Randomly cut springs in a harmonic square lattice: the zero-point energy

Atoms of mass 1 (A) and 2 (B) on an infinite square lattice with A and B atoms in a chessboard pattern move in two dimensions. A spring along the unit vector d costs ½K(d·(x_i − x_j))², with K = 4 to first neighbours (2 springs per atom) and K = 1 to second neighbours (2 springs per atom). Independently, with probability 1/3, each spring is removed.
Bound the quantum ground-state energy per atom, e, with ħ = 1.

Bounds and ranges, including those in percent, are rounded outwards (lower ends down, upper ends up). Gaps and other percentages come from the printed bounds.

Let ξ = 1 or 0 be the factor on a spring's stiffness, so that ξ_k = ⟨ξᵏ⟩ = 2/3 for every k ≥ 1. With D the force-constant matrix in mass-weighted coordinates, e = ½ tr √D per atom. This is 2.55105 to 2.55141 if every ξ = 1, and 0 if every ξ = 0. It is jointly concave in the ξ's and, as a trace norm, jointly convex in their square roots. By Jensen's inequality, the uniform crystal with ξ = 2/3 gives e ≤ 2.084, and that with ξ = 4/9 = ⟨√ξ⟩² gives e ≥ 1.700. The latter is also the energy of two pure domains, up to rounding.

At most μ₀ = 2 modes per atom can have ω > 0. The moments μ_k = tr Dᵏ per atom are sums over closed walks on the springs. Staying on one has the weight K(1/m_i + 1/m_j), and stepping to another at the same atom ±K/m times the cosine of their angle. Using one spring j times brings a factor ξ_j:
μ₁ = 15ξ₁ = 10
μ₂ = 77ξ₂ + (165/2)ξ₁² = 88
μ₃ = 441ξ₃ + (2403/2)ξ₁ξ₂ + 270ξ₁³ = 908
μ₄ = 2609ξ₄ + 8946ξ₁ξ₃ + (35001/8)ξ₂² + (31057/4)ξ₁²ξ₂ + 388ξ₁⁴ = 1625993/162

Now 2e sums ω over the modes, and μ_k sums ω²ᵏ. By Hölder's inequality, e ≤ ½√(μ₀μ₁) ≤ 2.2361 and e ≥ ½√(μ₁³/μ₂) ≥ 1.6854. Polynomials that are nonnegative for ω ≥ 0 and have no odd power beyond ω, summed over the modes, do better:
(ω − 1.5)²(ω − 3.5)²(ω² + 10ω + 30.25) = ω⁶ − 34.25ω⁴ + 576.4375ω² − 1312.5ω + 833.765625 ≥ 0, so 2625e ≤ 833.765625μ₀ + 576.4375μ₁ − 34.25μ₂ + μ₃, or e ≤ 2.0290.
ω(ω − 2)²(ω − 3)²(31ω³ + 310ω² + 1111ω + 1500) = 31ω⁸ − 842ω⁶ + 8623ω⁴ − 50004ω² + 54000ω ≥ 0, so 108000e ≥ 50004μ₁ − 8623μ₂ + 842μ₃ − 31μ₄, or e ≥ 1.8018.

Such polynomials with n double roots need the moments up to μ_2n, and the best roots are Gauss nodes. The moments are exact, from an expansion in the fluctuations of ξ with the listed number of terms.
n | μ_2n/μ_(2n−1) | terms | e ≥ | e ≤ | gap/upper bound | seconds from n − 1 to n
2 | 11.1 | 1512 | 1.854 | 2.021 | 8.3% | 0.009
3 | 11.8 | 20312 | 1.913 | 1.988 | 3.8% | 0.06
4 | 12.2 | 232768 | 1.933 | 1.977 | 2.2% | 0.9
5 | 12.5 | 2732684 | 1.9455 | 1.9715 | 1.3% | 14
In all, 1.9455 ≤ e ≤ 1.9715.

The random mixture lies 14.3% to 16.0% above two pure domains. At other probabilities, with n = 4:
probability | μ₁ | μ₂ | e ≥ | e ≤ | excess over domains
0.1 | 13.5 | 136.125 | 2.3741 | 2.3955 | 3.3% to 4.4%
0.25 | 11.25 | 104.15625 | 2.101 | 2.135 | 9.7% to 11.6%
0.5 | 7.5 | 59.125 | 1.554 | 1.626 | 21.8% to 27.5%
0.75 | 3.75 | 24.40625 | 0.8533 | 0.8669 | 33.7% to 36.0%
0.9 | 1.5 | 8.525 | 0.35654 | 0.35844 | 39.7% to 40.6%